Weighted clusters for the spin-1/2 Heisenberg model on the doubled face-centred cubic lattice, J = (1, 1)

Spins 1/2 sit on the infinite doubled face-centred cubic lattice (two copies, or layers, joined site by site). Its 3D cell has two sites (A1, A2), and A1(1,0,0) is A1 shifted by (1,0,0) cells. Each cell's 13 bonds form two symmetry classes:
class 1, J₁ = 1: A1–A1(1,0,0), A1–A1(0,1,0), A1–A1(0,0,1), A1–A1(1,−1,0), A1–A1(1,0,1), A1–A1(0,1,1), A2–A2(1,0,0), A2–A2(0,1,0), A2–A2(0,0,1), A2–A2(1,−1,0), A2–A2(1,0,1), A2–A2(0,1,1) (in a layer, making separate nets)
class 2, J₂ = 1: A1–A2 (rungs, making dimers)
H = Σ J Sᵢ·Sⱼ counts each bond once, with ħ = 1. Bound the ground-state energy per site, e.

Bounds are rounded outwards (lower ones down, upper ones up). Unless stated otherwise, gaps and percentages come from the printed numbers.

Let c₁, c₂ be the means of ⟨S·S⟩ over each class. Then e = 6c₁ + 0.5 c₂. Adding angular momenta shows 12c₁ + c₂ ≥ −15/4 on a 13-arm star. Multiplying by 0.5 gives e ≥ −1.8750.

Any state bounds e from above. These repeat a unit along the given cell vectors, perhaps with commuting or disjoint gates on top, so that interval arithmetic can evaluate them on the infinite lattice.
optimized unit | repeated by | e ≤
four unentangled spins | (1,0,0) (1,−1,1) (0,1,1) | −0.625 + 10⁻⁶
four spins with 26 commuting gates exp(−iθSᶻSᶻ), one a bond, in local axes | (1,0,0) (1,−1,1) (0,1,1) | −0.8017
one 16-site cluster | (2,0,2) (1,−1,−1) (0,2,0) | −0.7425
one 16-site cluster joined by four 4-site gates | (2,0,0) (1,0,2) (1,−2,0) | −0.7779

For Anderson's cluster bound, spread one cell's total couplings, 12 for c₁ and 1 for c₂, over the matching terms in a cluster, to make an operator W. Averaged over its symmetry copies, ⟨W⟩ = 2e in the ground state, so e ≥ λ/2 for its lowest eigenvalue λ. The weights can be tuned, and other terms added with weights that cancel over equivalent places, since neither changes that average. These are six of 43 clusters tried with tuned weights, each the best trade-off of bound and simplicity in its size range, except IV, picked as a weaker contrast:
I, a class-1 tetrahedron with one of its 28 neighbours: A1, A1(1,0,0), A1(0,1,0), A1(0,0,−1), A2(1,0,0)
II, a class-1 bond with six of its 20 neighbours: A1, A1(1,0,0), A2, A2(1,0,0), A1(0,1,0), A1(0,0,−1), A1(1,−1,0), A1(1,0,1)
III, a class-1 tetrahedron with seven of its 28 neighbours: A1, A1(1,0,0), A1(0,1,0), A1(0,0,−1), A2(1,0,0), A1(1,1,0), A1(1,−1,0), A1(1,0,1), A1(1,0,−1), A1(1,1,1), A1(1,−1,−1)
IV, a class-1 square with six of its 30 neighbours and two further sites: A1, A1(1,0,0), A1(1,1,1), A1(0,1,1), A1(0,1,0), A1(1,0,1), A2(0,1,0), A2(1,0,1), A2, A2(1,0,0), A2(0,1,1), A2(1,1,1)
V, A1 with twelve of its 13 neighbours: A1, A1(−1,0,0), A1(0,1,1), A1(0,−1,−1), A1(0,−1,0), A1(0,0,1), A1(−1,1,0), A1(−1,0,−1), A1(0,1,0), A1(0,0,−1), A1(1,−1,0), A1(1,0,1), A2
VI, A1 with its 13 neighbours and two further sites: A1, A1(−1,0,0), A1(0,1,1), A1(0,−1,−1), A1(0,−1,0), A1(0,0,1), A1(−1,1,0), A1(−1,0,−1), A1(1,0,0), A1(0,1,0), A1(0,0,−1), A1(1,−1,0), A1(1,0,1), A2, A1(1,−1,1), A1(−1,1,−1)

The table has certified lower bounds on e, with the number of free weights in brackets. The gap is from a row's best bound to the best trial state's energy, relative to that energy's magnitude, 0.8017.
cluster | sites | bonds by class | equal weights | tuned weights | added pair terms | added four-site terms | gap | seconds
I | 5 | 6+1 | −1.5581 | −1.5371 (1) | none free | none free | 92% | <0.1
II | 8 | 12+2 | −1.5581 | −1.3064 (3) | −1.2878 (4) | −1.1586 (9) | 45% | 0.4
III | 11 | 24+1 | −1.4200 | −1.0889 (5) | −1.0871 (7) | −1.0460 (103) | 30% | 10
IV | 12 | 24+6 | −1.5261 | none free | none free | none free | 90% | 0.1
V | 13 | 31+1 | −1.3533 | −1.0491 (9) | −1.0458 (21) | not run | 30% | 2
VI | 16 | 44+1 | −1.3767 | −1.0230 (4) | −1.0106 (11) | not run | 26% | 14
On VI, tuned weights close 62% of the gap from −1.3767 and added pair terms 2.2%. The 11 sites of III beat the 12 of IV by 0.4801.

Number the sites of VI from 1 to 16. Each row's terms share its weight evenly.
for | terms | equal weight | mean in a ground state of that W | tuned weight
c₁ | 1–2, 1–3, 1–4, 1–9 | 12/11 | 0.048 | 2.58
c₁ | 1–5, 1–6, 1–7, 1–8, 1–10, 1–11, 1–12, 1–13 | 24/11 | −0.049 | 5.16
c₁ | 2–5, 2–6, 2–7, 2–8, 3–6, 3–7, 3–10, 3–13, 4–5, 4–8, 4–11, 4–12, 9–10, 9–11, 9–12, 9–13 | 48/11 | −0.293 | 2.84
c₁ | 5–6, 5–12, 6–13, 7–8, 7–10, 8–11, 10–11, 12–13 | 24/11 | −0.036 | 1.42
c₁ | 5–15, 6–15, 7–16, 8–16, 10–16, 11–16, 12–15, 13–15 | 24/11 | −0.281 | 0
c₂ | 1–14 | 1 | −0.728 | 1
Equal weights let c₁ be −0.293 on 2–5 but 0.048 on the equivalent 1–2. Tuning gives these two terms the weights 0.18 and 0.65, and both means become −0.136 in a mixture of the tuned W's lowest states. For total Sᶻ = 1, 2, 3, 4, 5, W's lowest levels are −2.0462, −2.0462, −2.0462, −2.0457, −1.8928, and no other sector goes below the least of them. With these rounded weights, interval Cholesky factorization proves W ≥ −2.0463, so e ≥ −1.0232. The table's −1.0230 comes from a separate certificate, with the weights tuned to seven decimals.

That optimum still tells apart operators that the lattice makes equivalent. Added terms equalize the sets (a) and (b) in turn, each the best of up to four tried, using five of the seven further free weights.
set | added terms | mean just before its turn | weight
(a) | S·S on 2–10, 2–11, 2–12, 2–13, 3–5, 3–8, 3–11, 3–12, 4–6, 4–7, 4–10, 4–13, 5–9, 6–9, 7–9, 8–9 | 0.064 | 0.3
(a) | S·S on 2–15, 2–16, 3–15, 3–16, 4–15, 4–16, 9–15, 9–16 | −0.136 | −0.56
(a) | S·S on 5–7, 5–11, 6–8, 6–10, 7–13, 8–12, 10–12, 11–13 | 0.064 | 0.26
(b) | S·S on 1–15, 1–16 | 0.103 | −0.65
(b) | S·S on 2–3, 2–4, 3–9, 4–9 | 0.160 | 0.26
(b) | S·S on 5–8, 6–7, 10–13, 11–12 | 0.164 | 0.23
(b) | S·S on 5–13, 6–12, 7–11, 8–10 | 0.161 | 0.16
The six earlier weights are now 3.08, 5.34, 2.65, 1.22, −0.29, 1. With this rounding, W ≥ −2.0217, so e ≥ −1.0109, a gain of 0.0123. With unrounded weights, the two steps bring 29% and 71% of the gain. The table's −1.0106 comes from a separate certificate, with all eleven free weights tuned to seven decimals.

The best lower bound is the table's entry for VI with added pair terms, whose certificate isn't printed. So −1.0106 ≤ e ≤ −0.8017, which is 0.1767 to 0.3856 below the unentangled state's −0.625.
uncertified mean | optimum of cluster VI | best trial state | difference × coefficient in e
c₁ | −0.1355 | −0.1081 | 0.1644
c₂ | −0.3951 | −0.3060 | 0.0446
The last column adds up to 0.2090, which differs from cluster VI's gap of 0.2089 owing to rounding.

Retuning cluster V, without added terms, at other values of J₂ gives these bounds, beside its uncertified means:
J₂ | e ≥ | c₁ | c₂
0.25 | −0.9303 | −0.15 | −0.22
0.5 | −0.9624 | −0.15 | −0.29
0.75 | −1.0024 | −0.15 | −0.35
1.25 | −1.1014 | −0.14 | −0.44
1.5 | −1.1588 | −0.13 | −0.48
2 | −1.2854 | −0.13 | −0.53